Density-matrix bounds for As₂⁺ as its bond stretches, (9e, 8o)

The bond length is set to r = 1.9, 2.19, 2.6, 3.2, 3.7, 4.4 and 5.5 Å. At each point H is the Coulomb Hamiltonian of 9 electrons in the 8 natural orbitals of a ²B₂u CASSCF/cc-pVDZ solution, with 28 inner orbitals (7 ag, 1 b₁g, 3 b₂g, 3 b₃g, 1 au, 7 b₁u, 3 b₂u, 3 b₃u) kept full. The orbitals are instead those of ²Ag at 1.9, 3.7, 4.4 and 5.5 Å. This finite model is defined by its integrals in double precision, and its lower bounds say nothing about the continuum.

Orbitals at 2.19 Å (D2h labels; main atomic weights):
1 (ag): mainly s (σ); As 4s 92%
2 (b₁u): mainly s (σ); As 4s 84%, As 4p 15%
3 (ag): σ; As 4p 90%
4 (b₃u), 5 (b₂u): π; As 4p 98%
6 (b₂g): π*; As 4p 98%
7 (b₃g): π*; As 4p 97%
8 (b₁u): σ*; As 4p 77%, As 4s 15%

E(r) is H's lowest doublet eigenvalue, in millihartree (mEh) from −4468.027 hartree. The correlation energy will mean its depth below Φ, the high-spin determinant of these orbitals with most weight in that state. How do the lower bounds hold up along this path, and what do they prove about its shape?

Energy bounds are rounded outwards (lower ones down, upper ones up). The gaps and percentages that follow come from the printed numbers.

⟨H⟩ is linear in the one- and two-electron density matrices (the moments), so its minimum under conditions that every state obeys is a lower bound, here certified in interval arithmetic. The minimizing moments are called the optimum. With annihilators a, occupations n = a†a and their total N, ⟨B†B⟩ ≥ 0 for any linear combination B of monomials aa (D), a†a† (Q) or a†a (G). For aaa (T1) or a†aa (T2), the three-electron terms cancel in ⟨B†B + BB†⟩ ≥ 0. With S_z = S = 1/2, the sum rules are ⟨X(N↑ − 5)⟩ = ⟨X(N↓ − 4)⟩ = ⟨XS₊⟩ = 0 for X = 1 or a†a.

Full CI gives the trial state Ψ, which is numerically exact, so the gaps below are the lower bounds' own slack.
r | state | natural occupations | weight of Φ | correlation energy | E ≤
1.9 Å | ²Ag | 1.99 1.95 1.92 1.92 1.02 0.09 0.09 0.02 | 0.89 | 100 | −40.877
2.19 Å | ²B₂u | 1.99 1.98 1.96 1.89 0.97 0.12 0.05 0.04 | 0.89 | 86.2 | −86.400
2.6 Å | ²B₂u | 1.99 1.98 1.92 1.76 0.94 0.25 0.09 0.09 | 0.80 | 125 | −62.48
3.2 Å | ²B₂u | 1.99 1.98 1.78 1.41 0.86 0.60 0.22 0.17 | 0.56 | 191 | −5.53
3.7 Å | ²Ag | 1.99 1.98 1.14 1.14 0.94 0.86 0.86 0.09 | 0.25 | 285 | 18.0
4.4 Å | ²Ag | 1.99 1.99 1.05 1.05 0.95 0.95 0.86 0.17 | 0.18 | 328 | 33.1
5.5 Å | ²Ag | 1.99 1.99 1.01 1.01 0.99 0.99 0.74 0.29 | 0.14 | 364 | 41.9
At 3.2 Å, 3.7 Å, 4.4 Å and 5.5 Å, Φ is a poor reference. It may lie well above the Hartree–Fock determinant, which would make the relative gaps there look smaller.

Lower bounds, with each gap as a share of the correlation energy:
r | DQ | DQG | DQG+T1 | DQG+T1+T2
1.9 Å | −596 (555%) | −61.1 (20%) | −51.43 (11%) | −41.832 (0.96%)
2.19 Å | −816 (846%) | −113.4 (31%) | −100.97 (17%) | −88.052 (1.9%)
2.6 Å | −1099 (829%) | −93.4 (25%) | −80.79 (15%) | −67.57 (4.1%)
3.2 Å | −1366 (712%) | −44.4 (20%) | −36.1 (16%) | −24.35 (9.9%)
3.7 Å | −1501 (533%) | −22.6 (14%) | −16.4 (12%) | −8.8 (9.4%)
4.4 Å | −1665 (518%) | −15.2 (15%) | −11.4 (14%) | −7.2 (12%)
5.5 Å | −1862 (523%) | −17.9 (16%) | −15.2 (16%) | −12.5 (15%)
mean seconds | 0.1 | 0.2 | 0.5 | 2.9

Next is the DQG optimum, uncertified. An eigenvalue is the least value of a condition's mean square over B with coefficients of norm 1 (– if above −10⁻⁵). At every point another doublet is so close that the optimum may resemble a mixture of states.
r | DQG gap | largest difference from Ψ's occupations | T1 eigenvalue | T2 eigenvalue | gap closed by T1
1.9 Å | 20.223 | 0.11 | −0.020 | −0.025 | 48%
2.19 Å | 27.0 | 0.46 | −0.045 | −0.050 | 46%
2.6 Å | 30.92 | 0.39 | −0.060 | −0.062 | 41%
3.2 Å | 38.87 | 0.30 | −0.070 | −0.10 | 21%
3.7 Å | 40.6 | 0.40 | −0.070 | −0.12 | 15%
4.4 Å | 48.3 | 0.48 | −0.084 | −0.20 | 7.9%
5.5 Å | 59.8 | 0.51 | −0.097 | −0.17 | 4.5%

At 2.19 Å, Ψ has the leading weights |22221000⟩ 0.894, |22201200⟩ 0.035, |22210110⟩ 0.021 (digits are occupations of that point's natural orbitals, in order). The DQG optimum violates T1, for example on orbitals 4 [π] and 6 [π*]. For B = a₆↑a₄↓a₄↑ (braces are anticommutators), {B†, B} = n₄↑n₄↓n₆↑ + (1−n₄↑)(1−n₄↓)(1−n₆↑) = 1 − n₄↑ − n₄↓ − n₆↑ + n₄↑n₄↓ + n₄↑n₆↑ + n₄↓n₆↑ has the mean 0.005 in Ψ, but −0.038 in that optimum. Alone, this inequality gains next to nothing.

That optimum also violates T2, for example on orbitals 4, 5 [π] and 7 [π*]. For B = a†₄↓a₇↑a₅↑, {B†, B} = (1−n₄↓)n₅↑n₇↑ + n₄↓(1−n₅↑)(1−n₇↑) = n₄↓ − n₄↓n₅↑ − n₄↓n₇↑ + n₅↑n₇↑ has the mean 0.002 in Ψ, but −0.037 in that optimum. Alone, this inequality gains next to nothing.

At 5.5 Å, where the DQG gap is largest in mEh, Ψ has the leading weights |22111110⟩ 0.180, |22220010⟩ 0.138, |22020210⟩ 0.135. The DQG optimum violates T1, for example on orbitals 4 [π], 5 [π*], 7 [σ] and 8 [σ*]. Take B₁ = a₇↓a₇↑a₄↑ and B₂ = a₈↑a₇↓a₅↑.
rounded mean of | Ψ | DQG
{B₁†, B₁} = n₄↑n₇↑n₇↓ + (1−n₄↑)(1−n₇↑)(1−n₇↓) = 1 − n₄↑ − n₇↑ − n₇↓ + n₄↑n₇↑ + n₄↑n₇↓ + n₇↑n₇↓ | 0.092 | 0.391
{B₂†, B₂} = n₅↑n₇↓n₈↑ + (1−n₅↑)(1−n₇↓)(1−n₈↑) | 0.411 | −0.007
{B₁†, B₂} = −[n₇↓ + (1−n₇↓)]a†₄↑a†₇↑a₈↑a₅↑ = −a†₄↑a†₇↑a₈↑a₅↑ | 0.103 | −0.129
The last column's −0.007 for B₂ is already impossible, and the cross term makes it worse. For B = B₁ + 2B₂, ⟨B†B + BB†⟩ = 0.391 − 4×0.007 − 4×0.129 = −0.153, against 2.148 in Ψ. Alone, this 2×2 block gains next to nothing.

That optimum also violates T2, for example on orbitals 4 [π], 5 [π*], 7 [σ] and 8 [σ*]. Take B₁ = a†₅↑a₇↓a₇↑ and B₂ = a†₄↑a₈↑a₇↓.
rounded mean of | Ψ | DQG
{B₁†, B₁} = (1−n₅↑)n₇↑n₇↓ + n₅↑(1−n₇↑)(1−n₇↓) = n₅↑ − n₅↑n₇↑ − n₅↑n₇↓ + n₇↑n₇↓ | 0.181 | 0.388
{B₂†, B₂} = (1−n₄↑)n₇↓n₈↑ + n₄↑(1−n₇↓)(1−n₈↑) | 0.500 | −0.010
{B₁†, B₂} = [n₇↓ + (1−n₇↓)]a†₄↑a†₇↑a₈↑a₅↑ = a†₄↑a†₇↑a₈↑a₅↑ | −0.103 | 0.129
The last column's −0.010 for B₂ is already impossible, and the cross term makes it worse. For B = B₁ − 2B₂, ⟨B†B + BB†⟩ = 0.388 − 4×0.010 − 4×0.129 = −0.168, against 2.593 in Ψ. Alone, this 2×2 block gains next to nothing.

One point's lower bound and another's upper bound enclose E(5.5 Å) − E(2.19 Å), which the trial energies put at 128.3.
conditions | at least | at most | width over that
DQG | −17.9 − (−86.400) = 68.5 | 41.9 − (−113.4) = 155.3 | 68%
DQG+T1 | −15.2 − (−86.400) = 71.2 | 41.9 − (−100.97) = 142.87 | 56%
DQG+T1+T2 | −12.5 − (−86.400) = 73.9 | 41.9 − (−88.052) = 129.952 | 44%
DQG+T1 proves that 2.19 Å is the lowest of these points in this orbital space, whereas DQG cannot rule out 2.6 Å.